Weighted clusters for the spin-1 Heisenberg model on a four-coordinated hexagonal net, J = (1, 1)

Spins 1 sit on an infinite four-coordinated hexagonal net. Its 3D cell has six sites (A1 to A6), and A5(0,0,1) is A5 shifted by (0,0,1) cells. Each cell's twelve bonds form two symmetry classes:
class 1, J₁ = 1: A1–A2, A1–A5(0,0,1), A2–A5, A3–A4, A3–A6, A4–A6(0,0,1) (making chains)
class 2, J₂ = 1: A1–A4(0,2,0), A1–A4(1,2,0), A2–A3, A2–A3(1,1,0), A5–A6(−1,0,0), A5–A6(−1,1,0) (making chains)
H = Σ J Sᵢ·Sⱼ counts each bond once, with ħ = 1. Bound the ground-state energy per site, e.

Bounds are rounded outwards (lower ones down, upper ones up), and a tiny safety margin can shift even round values. Gaps and percentages come from the printed numbers.

Let c₁, c₂ be the means of ⟨S·S⟩ over each class. Then e = c₁ + c₂. Adding angular momenta shows 2c₁ + 2c₂ ≥ −5 on a four-arm star (A1, A2, A5(0,0,1), A4(0,2,0), A4(1,2,0)). Multiplying by 0.5 gives e ≥ −2.5000.

Any state bounds e from above. These repeat a unit along the given cell vectors, perhaps with commuting or disjoint gates on top, so that interval arithmetic can evaluate them on the infinite lattice.
optimized unit | repeated by | e ≤
twelve unentangled spins | (1,0,0) (0,1,0) (0,0,2) | −2 + 10⁻⁶
twelve spins with 24 commuting gates exp(−iθSᶻSᶻ), one a bond, in local axes | (1,0,0) (0,1,0) (0,0,2) | −2.2649
one 8-site and one 4-site cluster | (1,0,0) (0,1,0) (0,0,2) | −2.1324
two 10-site and one 4-site cluster joined by seven 3-site and one 2-site gate | (1,2,0) (1,1,−2) (1,0,0) | −2.2252

For Anderson's cluster bound, spread one cell's total couplings, 6 for c₁ and 6 for c₂, over the matching terms in a cluster, to make an operator W. Averaged over its symmetry copies, ⟨W⟩ = 6e in the ground state, so e ≥ λ/6 for its lowest eigenvalue λ. The weights can be tuned, and other terms added with weights that cancel over equivalent places, since neither changes that average. These are five of 35 clusters tried with tuned weights, each the best trade-off of bound and simplicity in its size range, except IV, picked as a weaker contrast:
I, A1 with its four neighbours: A1, A4(0,2,0), A4(1,2,0), A2, A5(0,0,1)
II, a class-1 bond with four of its six neighbours: A1, A2, A3(1,1,0), A4(1,2,0), A5, A5(0,0,1)
III, A1 with its four neighbours and two further sites: A1, A4(0,2,0), A4(1,2,0), A2, A5(0,0,1), A5, A2(0,0,1)
IV, an octagon: A1, A4(0,2,0), A1(−1,0,0), A2(−1,0,0), A3(0,1,0), A2(0,1,0), A3(1,2,0), A4(1,2,0)
V, a class-1 bond with its six neighbours and two further sites: A1, A2, A3(1,1,0), A4(1,2,0), A3, A4(0,2,0), A5, A5(0,0,1), A4(1,1,0), A3(1,2,0)

The table has certified lower bounds on e, with the number of free weights in brackets. The gap is from a row's best bound to the best trial state's energy, relative to that energy's magnitude, 2.2649.
cluster | sites | bonds by class | equal weights | tuned weights | added pair terms | added four-site terms | gap | seconds
I | 5 | 2+2 | −2.5001 | none free | none free | none free | 10% | <0.1
II | 6 | 3+2 | −2.7685 | −2.7307 (1) | −2.7307 (2) | none free | 21% | 0.1
III | 7 | 4+2 | −2.7344 | −2.5001 (1) | −2.5001 (4) | none free | 10% | 0.2
IV | 8 | 2+6 | −2.9660 | −2.9058 (1) | −2.9052 (2) | none free | 28% | 0.3
V | 10 | 5+4 | −2.6355 | −2.4835 (3) | −2.4625 (12) | not run | 8.7% | 28
On V, tuned weights close 41% of the gap from −2.6355 and added pair terms 5.7%. The 7 sites of III beat the 8 of IV by 0.4051.

Number the sites of I from 1 to 5. Equal weights put 3 for c₁ on 1–4, 1–5; 3 for c₂ on 1–2, 1–3. For total Sᶻ = 1, 2, 3, 4, 5, W's lowest levels are −15.0000, −15.0000, −15.0000, −3.0000, 12.0000, and no other sector goes below the least of them. Interval Cholesky factorization proves W ≥ −15.0001, so e ≥ −2.5001.

The best lower bound is the table's entry for V with added pair terms, whose certificate isn't printed. So −2.4625 ≤ e ≤ −2.2649, which is 0.2649 to 0.4625 below the unentangled state's −2. Quantum Monte Carlo on 864 sites at temperature 1/20 gives an uncertified −2.2998 ± 0.0004, 82% of the way from the lower bound to the upper.
uncertified mean | optimum of cluster V | best trial state | difference × coefficient in e
c₁ | −1.2316 | −1.1325 | 0.0991
c₂ | −1.2308 | −1.1325 | 0.0983
The last column adds up to 0.1974, which differs from cluster V's gap of 0.1976 owing to rounding.

Reusing cluster I, without added terms, at other values of J₂ gives these bounds, beside its uncertified means:
J₂ | e ≥ | c₁ | c₂
0.25 | −1.6736 | −1.46 | −0.86
0.5 | −1.9156 | −1.39 | −1.06
0.75 | −2.1962 | −1.31 | −1.18
1.25 | −2.8193 | −1.19 | −1.30
1.5 | −3.1492 | −1.14 | −1.34
2 | −3.8311 | −1.06 | −1.39
Used as a trial state at another J₂, the original ground state has energy e + (c₂)(J₂ − 1), which can't be below that row's bound. Since e ≤ −2.2649, J₂ = 2 gives c₂ ≥ (−3.8311 + 2.2649)/1 ≥ −1.567 and J₂ = 0.25 gives c₂ ≤ (−1.6736 + 2.2649)/(−0.75) ≤ −0.788.